The transverse-field Ising model on an open chain of 9, at Γ = 1

With Pauli matrices on 9 sites, H = C − Γ Σ Xᵢ and C = Σ J ZᵢZⱼ over 8 bonds:
J = 2 on 2–3, 5–6
J = 1 on 3–4, 4–5, 6–7, 7–8
J = −1 on 1–2, 8–9
Bound the lowest energy E₀.

Bounds are rounded outwards (lower ones down, upper ones up), and the values g(b) are rounded down before they are summed. Errors come from the printed bounds.

C is least, −10, in 2 configurations, such as {3,5,7} down. So −10 − 9×1 = −19 ≤ E₀ ≤ −10. Give each site half of its bonds' energy, of size at most ½Σ|J|. Xᵢ anticommutes with that, so E₀ ≥ −2×√(1² + 0.5²) − 3×√(1² + 1²) − 4×√(1² + 1.5²) ≥ −13.690.

No off-diagonal element is positive, so E₀ ≥ min Hψ/ψ over configurations, for any ψ > 0 (Barta). Take ψ = r^(C/2) with r = 0.661. If flipping site i raises C by 2bᵢ, then Hψ/ψ = Σ g(bᵢ) with g(b) = −b/2 − 0.661ᵇ, which is at least −1.789 at b = 3, −1.437 at 2, −1.161 at 1, −1 at 0, −1.013 at −1, −1.289 at −2, −1.963 at −3. The worst configuration at each value of C:
C | configurations | down spins of the worst | Hψ/ψ
−10 | 2 | {3,5,7} | 4g(3) + 3g(2) + 2g(1) ≥ −13.789
−8 | 12 | {1,2,4,6,8} | 4g(3) + 2g(2) + g(1) + g(0) + g(−1) ≥ −13.204
−6 | 34 | {3,5,7,8} | 4g(3) + g(2) + g(1) + g(0) + g(−1) + g(−2) ≥ −13.056
−4 | 64 | {2,3,5,7} | 2g(3) + 3g(2) + g(1) + 2g(−1) + g(−3) ≥ −13.039
−2 | 92 | {1,5,7} | 2g(3) + 2g(2) + g(1) + g(0) + g(−1) + 2g(−3) ≥ −13.552
0 | 104 | {2,3,4,5,7} | g(3) + 2g(2) + 2g(1) + g(−1) + g(−2) + 2g(−3) ≥ −13.213
2 | 92 | {1,2,4…8} | 2g(3) + g(1) + g(0) + g(−1) + 2g(−2) + 2g(−3) ≥ −13.256
4 | 64 | {1,7} | 2g(2) + g(1) + 2g(−1) + g(−2) + 3g(−3) ≥ −13.239
6 | 34 | {2…7} | g(2) + g(1) + g(0) + g(−1) + g(−2) + 4g(−3) ≥ −13.752
8 | 12 | {1} | g(1) + g(0) + g(−1) + 2g(−2) + 4g(−3) ≥ −13.604
10 | 2 | {2…8} | 2g(−1) + 3g(−2) + 4g(−3) ≥ −13.745
So Barta's bound is E₀ ≥ −13.789.

The eigenvector certifies −12.54536 ≤ E₀ ≤ −12.54535. It has mean X ≈ 0.60, and weight ≈ 0.34 on the 2 minima of C. Optimized Barta and Rayleigh bounds, with sizes counted after symmetry, and errors from that upper end relative to the 2.54535 that it gains below −10:
  log ψ ∝ C (1 parameter): −13.783 (49%) and −12.260 (11%)
  a weight per bond (8 parameters): −13.584 (41%) and −12.286 (10%)
  + ZᵢZⱼ at distance 2 (15 parameters): −12.934 (15%) and −12.469 (3.0%)
  + all ZᵢZⱼ (36 parameters, 0.1 s): −12.720 (6.9%) and −12.529 (0.64%)
  + any function of each bᵢ (36 parameters): −12.720 (6.9%) and −12.529 (0.64%)
Minimizing ⟨H⟩ subject only to ⟨O†O⟩ ≥ 0 needs no enumeration. It gives −12.851 (12%; 117 moments) with O spanned by 1 and single Paulis, −12.851 (12%; 194 moments) with bond ZZ too and −12.583 (1.5%; 901 moments, 0.5 s) with all bond strings.

The two simple lower bounds at other fields, each retuned:
Γ | anticommutation ≥ | r | Barta ≥ | E₀ ≤
0.25 | −10.30 | 0.42 | −10.42 | −10.15
3 | −28.99 | 0.8506 | −29.01 | −28.16
10 | −90.63 | 0.9514 | −90.63 | −90.35